Delsarte–Yudin and Cohn–Woo three-point bounds for 29 particles on the sphere S⁹ with the Yukawa repulsion exp(−1.2r)/r

N = 29 classical particles lie on the unit sphere in ℝ¹⁰, and r is the chord between two. The energy E sums exp(−1.2r)/r over all 406 pairs, and E₀ is its minimum.

Bounds are rounded outwards (lower ones down, upper ones up). The percentages that pairs and triples leave or close come from the printed bounds.

Write exp(−1.2r)/r as f(t), with t = x·y = 1 − r²/2. The zonal polynomials of S⁹ are P₁ = t, P₂ = (10t² − 1)/9, P₃ = (4t³ − t)/3, P₄ = (56t⁴ − 24t² + 1)/33, … By the addition theorem, each structure factor S_k = 1 + (2/29) Σ_pairs P_k(t) is a sum of squares. For h = Σ c_k P_k,
E = 420.5 c₀ − 14.5 h(1) + Σ_pairs (f − h) + 14.5 Σ_(k≥1) c_k S_k,
so E₀ ≥ 420.5 c₀ − 14.5 h(1) if h ≤ f and c₁, c₂, … ≥ 0.

Where should h touch f? The uniform moments are ⟨t^j⟩ = 0, 1/10, 0, 1/40, … If S₁ to S_m vanished, a particle's 28 partners would have Σ t^j = 29⟨t^j⟩ − 1 = −1, 19/10, −1, −11/40, … up to j = m. Rule m, the Gauss or Radau quadrature for these sums, puts w partners at each root t of a polynomial. As f's derivatives are nonnegative, its Hermite interpolant there is an h ≤ f. Each has c_k ≥ 0, and proves E₀ ≥ 14.5 Σ w f. The last column is the rule's own 1 + Σ w P_(m+1)(t), which no real configuration can make negative. All entries are calculated from the unrounded t and w.
m | polynomial | t (w) | f(t) | lower bound | S_(m+1)
1 | 28t + 1 | −1/28 (28) | 0.1235 | 50.15 | −2.1
2 | (t + 1)(30t − 1) | −1 (1.87), 1/30 (26.13) | 0.04536, 0.1356 | 52.59 | −1.2
3 | 20t² + 10t − 1 | −0.585 (5.06), 0.085 (22.94) | 0.06628, 0.1459 | 53.395 | 1.5
At m = 4, the rule has a root outside (−1, 1). Rule 3 has S₅ = 1.5, S₆ = 0.69, S₇ = 0.88, S₈ = 1.1, S₉ = 1.0, and nothing negative up to k = 16, so by duality those degrees add nothing.

For an explicit h of degree 3, round the nodes to −0.6, −0.6, 0.1, 0.1 (doubled where h is tangent). Calculated unrounded and shown to 5 decimals, f's divided differences are
order 0: 0.06534, 0.06534, 0.14899, 0.14899
order 1: 0.06425, 0.11951, 0.21604
order 2: 0.07894, 0.1379
order 3: 0.08422
h = 0.06534 + 0.06425(t + 0.6) + 0.07894(t + 0.6)² + 0.08422(t + 0.6)²(t − 0.1)
= 0.12927 + 0.17919t + 0.17159t² + 0.08422t³
= 0.14643 + 0.20025 P₁ + 0.15443 P₂ + 0.06316 P₃.
Here f − h = (t + 0.6)²(t − 0.1)² f⁽⁴⁾(ξ)/24 ≥ 0, h(1) = 0.56427 and E₀ ≥ 53.39.

Could real particles follow rule 3? Call its shells A, B. The polynomials ℓ_a = Σ ℓ_ak P_k that are 1 on shell a and 0 on the others are 0.1273 − 1.4907 P₁, 0.8727 + 1.4907 P₁. Sums of their products would be uniform averages, so a pair in shell c, at t, would carry 29 Σ ℓ_ak ℓ_bk P_k(t)/n_k − ℓ_a(1)δ_bc − ℓ_b(1)δ_ac triangles with the other sides a and b, where n_k = 1, 10 counts harmonics. The table uses the unrounded t and ℓ.
ab on c | Gram determinant | count
AA on A | −0.429 | −0.576
AB on A | 0.366 | 4.631
BB on A | 0.634 | 18.313
AA on B | 0.366 | 1.021
AB on B | 0.634 | 4.035
BB on B | 0.979 | 17.909
The count is negative for AA on A. About one particle, each of its B partners would see others at azimuthal cosines −0.597 (×4.035), 0.079 (×17.909), so (from the unrounded values) their structure factors on S⁸ would start 0, 0, 0.21, 1.46, 1.45, 0.67.

For three distinct particles x, y, z let u = x·y, v = x·z, p = y·z − uv and q = (1 − u²)(1 − v²). The zonal polynomials of the azimuths about x become Q₀ = 1, Q₁ = p, Q₂ = (9p² − q)/8, Q₃ = (11p³ − 3pq)/8, Q₄ = (143p⁴ − 66p²q + 3q²)/80, Q₅ = (39p⁵ − 26p³q + 3pq²)/16, … Averaged over triples, M_k[i, j] = 27⟨u^i v^j Q_k⟩ + ⟨u^(i+j) (1 − u²)^k⟩ is positive semidefinite, by the same addition theorem, and the Gram determinant requires q ≥ p². A semidefinite program adds this up to total degree D, and interval arithmetic verifies its bound.
D | moments | nearest shells t (w) with w > 0.06, uncertified | lower bound | seconds
6 | 22 | −1 (0.1), −0.57 (4.8), −0.004 (5.2), 0.11 (17.9) | 53.434 | 0.1
8 | 40 | −0.68 (3.1), −0.22 (4.4), 0.1 (20.2), 0.42 (0.3) | 53.559 | 0.4
10 | 66 | −1 (0.1), −0.67 (3), −0.37 (1), −0.01 (15.3), 0.19 (8.6) | 53.5818 | 0.8
12 | 101 | −0.64 (3.7), −0.19 (0.3), 0.0004 (16.9), 0.21 (7.1) | 53.5892 | 2.2
14 | 146 | −0.64 (3.8), 0 (17.3), 0.21 (6.9) | 53.5895 | 7.6
16 | 203 | −0.64 (3.8), 0 (17.3), 0.21 (6.9) | no gain | 9.7

The best of 1000 numerical descents has, numerically, 5 kinds of site (16 + 8 + 2 + 2 + 1), with t from −0.817 to 0.314. Its verified energy gives 53.5895 ≤ E₀ ≤ 53.6602. Random positions average 62.342, so the correlation energy (the amount that the upper bound saves) is 8.682. Pairs alone leave 3.1% of the correlation energy. Triples close 14.7% of that at D = 6, 61.8% at D = 8, 70.4% at D = 10, 73.2% at D = 12, 73.3% at D = 14 and 73.3% at D = 16, leaving 0.81%.

At D = 8 the gain over pairs (uncertified) falls to 52% without M₀, 24% without M₁ and 58% without M₂. It stays above 95% without any one of q ≥ p², M₃ and M₄. At D = 14, S₁ to S₅ are 0, 0.0020, 0.035, 1.6, 1.2 in the relaxed optimum (where 0 means under 10⁻⁴) and 1.0×10⁻⁸, 0.0041, 0.029, 1.8, 0.99 in the trial. On the trial, the certificate's slack comes from penalized triangles (68%), M₂ (14%), M₁ (9%), pairs off the contacts (8%) and smaller terms (1%). No pair's slack can exceed the gap, so interval bounds on it show that a ground state has every r ≥ 0.39.